Two-sided bounds for a Dirac particle in a Coulomb potential with a Gaussian well

In the continuum in three dimensions (ħ = c = 1, unit mass), the radial Dirac equations are G′ + κG/r = (1 + E − V)F and F′ − κF/r = (1 − E + V)G, with V = −0.6/r − 0.3e^(−0.5r²). The less singular solution is taken at r = 0. Bound the lowest level above −1 for κ = −1 (1s1/2), κ = −2 (2p3/2) and κ = 1 (2p1/2). Errors are relative to the binding energy 1 − E.

Bounds are rounded outwards (lower ones down, upper ones up). Errors come from the printed numbers.

Eliminating F shows that Q = ∫[(G′ + κG/r)²/(1 + E − V) + (1 − E + V)G²] dr vanishes on an eigenfunction. Its denominator is positive for E > −1, as V ≤ 0. Completing the square with any guess y(r) for −F/G gives Q ≥ ∫(1 + y²)(L − E)G² dr, where L = V + (1 − y² + y′ − 2κy/r)/(1 + y²). So E ≥ inf L. Since Q falls as E rises, any G with Q < 0 at a trial energy under 1 puts a level below it (Talman's minimax). Averages are taken in G². From a simple start, and with coefficients from convex optimization, each step adds the term that does best and can be rounded and proved in interval arithmetic, with near ties going to the shorter formula. A few of the others, picked by rank, are compared with it, using unrounded and uncertified optima. The tables give L at a few radii, the lower bound's error, and the time to round and prove it. Errors are measured from the middle of a validated node count's interval.

Take κ = −1 (1s1/2).
1. With y = 0.45, L = V + (0.7975 + 0.9/r)/1.2025 ≥ 0.628, tightest at r ≈ 0.91.
2. Adding r/(4 + r²) removes 75% of the error. That gain would be 89% as large with r e^(−0.5r) and 33% with e^(−0.5r). With y = 1/3 + 0.5r/(4 + r²), y′ + 2y/r = 2/(3r) + 0.5(12 + r²)/(4 + r²)² and L ≥ 0.678, tightest at r ≈ 1.2.
3. Adding r/(1 + r²) removes 91% of the error. That gain would be 89% as large with r e^(−r) and 33% with 1/(0.05 + r). With y = 0.334 + 0.613r/(4 + r²) − 0.0658r/(1 + r²), y′ + 2y/r = 0.668/r + 0.613(12 + r²)/(4 + r²)² − 0.0658(3 + r²)/(1 + r²)² and L ≥ 0.6933, tightest at r ≈ 0.34, 1.3 and 3.2.
A node count gives 0.694863 < E < 0.694864.
step | L(0.2) | L(0.65) | L(1.4) | L(2.6) | L(5) | error | time
1 | 1.111 | 0.649 | 0.657 | 0.710 | 0.693 | 22% | 20 ms
2 | 0.760 | 0.703 | 0.680 | 0.697 | 0.713 | 5.5% | 80 ms
3 | 0.6960 | 0.6955 | 0.6934 | 0.6948 | 0.7050 | 0.51% | 0.2 s
G = r e^(−r) has ⟨V⟩ ≈ −0.728215 and ⟨1²/(1.7011 − V)⟩ ≈ 0.429221, whose sum is below −0.2989, so E ≤ 0.7011 (2.0%). G = r^0.81 e^(−0.84r) has ⟨V⟩ ≈ −0.7481643 and ⟨(0.19/r + 0.84)²/(1.69509 − V)⟩ ≈ 0.4432487, whose sum is below −0.30491, so E ≤ 0.69509 (0.074%). The Schrödinger equation gives about 0.7412, rest mass included, which these bounds exclude even without the node count.

Take κ = −2 (2p3/2).
1. With y = 0.204, L = V + (0.958384 + 0.816/r)/1.041616 ≥ 0.92, tightest at r ≈ 1.0 and ∞.
2. Adding r/√(4 + r²) removes 95% of the error. That gain would be 99% as large with e^(−0.5r). With y = 0.376 − 0.217r/√(4 + r²), y′ + 4y/r = 1.504/r − 0.868(5 + r²)/(4 + r²)^(3/2) and L ≥ 0.9506, tightest at r ≈ 1.7, 6.4 and ∞.
A node count gives 0.9520714 < E < 0.9520715.
step | L(2) | L(4) | L(7) | L(11) | L(20) | error | time
1 | 0.9712 | 0.9658 | 0.9463 | 0.9368 | 0.9293 | 67% | 20 ms
2 | 0.9526 | 0.9525 | 0.9506 | 0.9510 | 0.9511 | 3.1% | 0.2 s
G = r² e^(−0.34r) has ⟨V⟩ ≈ −0.1037832 and ⟨0.34²/(1.95249 − V)⟩ ≈ 0.0562722, whose sum is below −0.04751, so E ≤ 0.95249 (0.87%). G = r^1.7 e^(−0.29r) has ⟨V⟩ ≈ −0.10467999 and ⟨(0.3/r + 0.29)²/(1.952094 − V)⟩ ≈ 0.05677397, whose sum is below −0.047906, so E ≤ 0.952094 (0.047%).

Take κ = 1 (2p1/2).
1. With y = 0.17 − 1.16/(0.5 + r), y′ − 2y/r = −0.34/r + 4.64(1 + 3r)/(r(1 + 2r)²) and L ≥ 0.9298, tightest at r ≈ 1.4 and 6.6.
2. Adding e^(−2r) removes 63% of the error. That gain would be 80% as large with r/√(0.25 + r²). With y = 0.15 − 1.18/(0.5 + r) − 0.48e^(−2r), y′ − 2y/r = −0.3/r + 4.72(1 + 3r)/(r(1 + 2r)²) + 0.96(1 + r)e^(−2r)/r and L ≥ 0.9362, tightest at r ≈ 5.4.
3. Adding e^(−0.2r) removes 66% of the error. That gain would be 88% as large with r e^(−0.5r). With y = 0.154 − 0.95/(0.5 + r) − 0.807e^(−2r) − 0.1315e^(−0.2r), y′ − 2y/r = −0.308/r + 3.8(1 + 3r)/(r(1 + 2r)²) + 1.614(1 + r)e^(−2r)/r + 0.0263(10 + r)e^(−0.2r)/r and L ≥ 0.9387, tightest at r ≈ 0.37, 1.6, 4.7 and 12.
A node count gives 0.939969 < E < 0.939970.
step | L(0.7) | L(2.4) | L(5) | L(8.6) | L(10) | error | time
1 | 1.0168 | 0.9457 | 0.9313 | 0.9307 | 0.9316 | 17% | 0.1 s
2 | 0.9385 | 0.9480 | 0.9363 | 0.9389 | 0.9403 | 6.3% | 0.2 s
3 | 0.9524 | 0.9425 | 0.9387 | 0.9390 | 0.9389 | 2.1% | 0.3 s
G = r² e^(−0.44r) has ⟨V⟩ ≈ −0.136522 and ⟨(3/r − 0.44)²/(1.9454 − V)⟩ ≈ 0.081851, whose sum is below −0.0546, so E ≤ 0.9454 (9.0%). G = r^1.18 e^(−0.299r) has ⟨V⟩ ≈ −0.1625873 and ⟨(2.18/r − 0.299)²/(1.94007 − V)⟩ ≈ 0.1026564, whose sum is below −0.05993, so E ≤ 0.94007 (0.17%).

Without the node counts, the best bounds above put E(−2) − E(−1) between 0.2555 and 0.2588, and E(1) − E(−2) between −0.0134 and −0.0105, which fixes the sign of this spin–orbit splitting.